BH₃⁷⁺ as an irregular cluster: a lower bound from the local energy of a combination of Slater functions

An electron moves around these fixed nuclei, with positions (x, y, z) in bohr:
  1: charge 5 at (−0.01, 0, 0)
  2: charge 1 at (0.06, 0.33, 0.13)
  3: charge 1 at (0.39, −0.06, 0.11)
  4: charge 1 at (0.39, 0.33, 0)
E is the ground-state energy. In atomic units, without the constant repulsion between the nuclei, H = −∇²/2 + V, where V is the sum over the nuclei of −(charge)/(distance from the nucleus). Write Δ for ∇².
A variational calculation with many Gaussians gives E ≈ −19.559 (computed). The task is to prove a lower bound without a basis set.

Terms that are alike share a coefficient, and are written as sums:
  Σ is over all the nuclei
  Σ_K is over the pair (1, 2), 0.36 apart
  Σ_L is over the pair (2, 4), 0.35 apart
  Σ_N is over the pair (3, 4), 0.41 apart
  Σ_O is over the pair (1, 4), 0.52 apart
  Σ_P is over the pair (2, 3), 0.51 apart
  Σ_T is over the triple (1, 2, 4)
Inside a sum, a, b and d are the electron's distances from the first, second and third nucleus. So |∇a| = 1 and Δa = 2/a, and c = ∇a·∇b is the cosine of the angle between the directions to the two nuclei. Also r² = x² + y² + z².

For a positive function P, which may have cusps but no kink across a surface, the local energy of φ = P is
  W = Hφ/φ = V − ΔP/(2P).
For any state ψ, integration by parts gives ⟨ψ|H − W|ψ⟩ = ∫|∇ψ − ψ∇φ/φ|²/2 ≥ 0, so E ≥ inf W (Barta's inequality). If P is a linear combination of fixed functions, W ≥ a given bound is one linear constraint on the coefficients for each point, so the best bound comes from linear programs, and needs no integrals. Only a few constraints are active. Adding a multiple of f to P changes W at the rate ((V − W)f − Δf/2)/P. The sum of these rates, weighted by the active constraints' Lagrange multipliers, is the rate at which the best bound starts to change, so it gives the coefficient's sign. The exception is an f that outgrows P far away, as a negative coefficient would then make P negative. Limits are for ε → 0⁺. Where W diverges, the constraint is that its leading coefficient is not negative, and the rates are those of that coefficient. The rates use the printed coefficients. Multipliers and optimized values are only computed. The multipliers add up to 1, apart from those where W diverges, and negligible ones are left out. “Proved” means that P > 0 and W ≥ the bound were verified for all configurations by interval arithmetic on boxes, with 1/r as a coordinate far away, and with each pole bounded through its coefficient. Proved bounds are rounded down, and the gaps and their percentages come from the bounds and E as printed.

Far away, W tends to −k²/2 if P falls off as exp(−kr), so the bound can only approach E if k ≤ √(−2E) ≈ 6.25. Start with equal orbitals on all the nuclei, P = Σ(exp(−5.6a)). At a nucleus, W has a pole with coefficient 5.6/P minus the charge. For one nucleus of each kind:
  nucleus 1: P ≈ 1.282, coefficient −0.632
  nucleus 2: P ≈ 1.326, coefficient 3.223
  nucleus 3: P ≈ 1.256, coefficient 3.459
  nucleus 4: P ≈ 1.295, coefficient 3.324
A negative pole leaves W unbounded below, so this gives no bound.

Each new term comes from a scan of simple ones, with exponents and constants sized from the variational calculation. Every candidate in turn is added, with all the coefficients roughly optimized, and is set aside if that fails or makes them very large. One of the rest is picked by how close its bound comes to the computed E, with a penalty for a long formula. The other candidates shown are sampled afterwards, favouring those that gain, but leaving out any that beat it or nearly tie. Pairs of the candidates shown are tried too, though some may be skipped. A pair is kept only if it looks clearly better than those tried that include the term picked and have no tiny coefficient. The search also tries dropping a term that it added earlier. These tries are reported only when they are adopted.

Round 1. About 210 candidates are tried for a term βf, including these:
  f = Σ_P((a − b) exp(−5.6a)), Δf = Σ_P((2/a − 11.2(a − b)/a − 2/b + 11.2(c − 1) + 31.36(a − b)) exp(−5.6a)).
  f = Σ_O(exp(−2.8a − 2.8b)), Δf = Σ_O((−5.6/a − 5.6/b + 15.68(1 + c)) exp(−2.8a − 2.8b)).
  f = Σ_O(exp(−5.6a)/(0.3 + b)), Δf = Σ_O((−11.2/(a(0.3 + b)) + 31.36/(0.3 + b) − 2/(b(0.3 + b)²) + 11.2c/(0.3 + b)² + 2/(0.3 + b)³) exp(−5.6a)).
  f = Σ_L(exp(−2.8a − 5.6b)), Δf = Σ_L((−5.6/a − 11.2/b + 7.84(5 + 4c)) exp(−2.8a − 5.6b)).
  f = Σ_N(a exp(−5.6b)), Δf = Σ_N((2/a − 11.2a/b + 31.36a − 11.2c) exp(−5.6b)). It outgrows P far away, so β ≥ 0.
  f = Σ_O(exp(−5.6a)/(1 + b)), Δf = Σ_O((−11.2/(a(1 + b)) + 31.36/(1 + b) − 2/(b(1 + b)²) + 11.2c/(1 + b)² + 2/(1 + b)³) exp(−5.6a)).
With all the coefficients optimized again:
  f | best β | bound
  Σ_P((a − b) exp(−5.6a)) | no bound
  Σ_O(exp(−2.8a − 2.8b)) | −1.6 | −41.6
  Σ_O(exp(−5.6a)/(0.3 + b)) | 6.9 | −23.0
  Σ_L(exp(−2.8a − 5.6b)) | no bound
  Σ_N(a exp(−5.6b)) | no bound
  Σ_O(exp(−5.6a)/(1 + b)) | 14 | −22.1
Keep Σ_O(exp(−5.6a)/(1 + b)), so that P = Σ(exp(−5.6a)) + β Σ_O(exp(−5.6a)/(1 + b)).
With β = 14, E ≥ −22.2 is proved, which leaves a gap of 2.6 to the computed E.
At the optimum, the active constraint is:
  (1) (0.19, −0.05, 0.19), 0.22 from nucleus 3: multiplier 1

Round 2. About 210 candidates are tried for a term γf, including these:
  f = Σ_L(exp(−5a − 5b)), Δf = Σ_L((−10/a − 10/b + 50 + 50c) exp(−5a − 5b)).
  f = Σ_O(ab exp(−5a − 5b)), Δf = Σ_O((2a/b + 2b/a − 10a(2 + c) − 10b(2 + c) + 2c + 50ab(1 + c)) exp(−5a − 5b)).
  f = Σ_P((b² − a²) exp(−10b)), Δf = Σ_P((20a²/b − 60b − 100a² + 40ac + 100b²) exp(−10b)).
  f = Σ_K(exp(−2.8a − 5.6b)), Δf = Σ_K((−5.6/a − 11.2/b + 7.84(5 + 4c)) exp(−2.8a − 5.6b)).
With all the coefficients optimized again:
  f | rate at (1) | best γ | bound
  Σ_L(exp(−5a − 5b)) | −0.11 | −0.85 | −22.05
  Σ_O(ab exp(−5a − 5b)) | 0.011 | 110 | −21.33
  Σ_P((b² − a²) exp(−10b)) | 0.33 | 1.4 | −21.96
  Σ_K(exp(−2.8a − 5.6b)) | −0.15 | no gain (meaning under about 1% of what is left to gain)
Keep Σ_O(ab exp(−5a − 5b)), so that P = Σ(exp(−5.6a)) + β Σ_O(exp(−5.6a)/(1 + b)) + γ Σ_O(ab exp(−5a − 5b)).
With γ = 110 and β = 14, E ≥ −21.34 is proved, which leaves a gap of 1.8.
At the optimum, the active constraints are:
  (1) (−0.03, 0.17, 0.13), 0.18 from nucleus 2: multiplier 1
  (2) (0.39 + ε, 0.33, 0), on nucleus 4: the coefficient of 1/ε in W, multiplier 0.21

Round 3. About 210 candidates are tried for a term δf, including these:
  f = Σ_L(exp(−5a − 5b)).
  f = Σ_L(exp(−5.6a)/(0.3 + b)), Δf = Σ_L((−11.2/(a(0.3 + b)) + 31.36/(0.3 + b) − 2/(b(0.3 + b)²) + 11.2c/(0.3 + b)² + 2/(0.3 + b)³) exp(−5.6a)).
  f = z exp(−10√(0.05 + r²)), Δf = (100r²z/(0.05 + r²) + 10r²z/((0.05 + r²)√(0.05 + r²)) − 50z/√(0.05 + r²)) exp(−10√(0.05 + r²)).
  f = Σ_N(exp(−5.6a − 2.8b)), Δf = Σ_N((−11.2/a − 5.6/b + 7.84(5 + 4c)) exp(−5.6a − 2.8b)).
  f = Σ_T(exp(−1.9a − 1.9b − 1.9d)).
With all the coefficients optimized again:
  f | rates at (1), (2) | weighted sum | best δ | bound
  Σ_L(exp(−5a − 5b)) | −0.16, 0.33 | −0.091 | no gain
  Σ_L(exp(−5.6a)/(0.3 + b)) | −0.124, 0.513 | −0.016 | no gain
  z exp(−10√(0.05 + r²)) | 0.053, 0 | 0.053 | 7.8 | −21.01
  Σ_N(exp(−5.6a − 2.8b)) | −0.11, 0.089 | −0.091 | −0.96 | −21.25
  Σ_T(exp(−1.9a − 1.9b − 1.9d)) | 0.29, 0.081 | 0.31 | no gain
Keep z exp(−10√(0.05 + r²)), so that P = Σ(exp(−5.6a)) + β Σ_O(exp(−5.6a)/(1 + b)) + γ Σ_O(ab exp(−5a − 5b)) + δz exp(−10√(0.05 + r²)).
With δ = 8, γ = 110 and β = 13, E ≥ −21.04 is proved, which leaves a gap of 1.5.

So far, P = Σ(exp(−5.6a)) + 13 Σ_O(exp(−5.6a)/(1 + b)) + 110 Σ_O(ab exp(−5a − 5b)) + 8z exp(−10√(0.05 + r²))
gives E ≥ −21.04. The gap is 7.6% of the binding energy, −E.

The search went further, and tried other values of k. Those steps are left out, as each gained little or was not proved, but they did lead to a better bound. The best one proved is E ≥ −20.96, which leaves a gap of 1.4, and comes from
  P = Σ(exp(−5.6a)) + 10 Σ_O(exp(−5.6a)/(1 + b)) + 80 Σ_O(ab exp(−5a − 5b)) + 6z exp(−10√(0.05 + r²)) − Σ_L(exp(−2.8a − 2.8b)).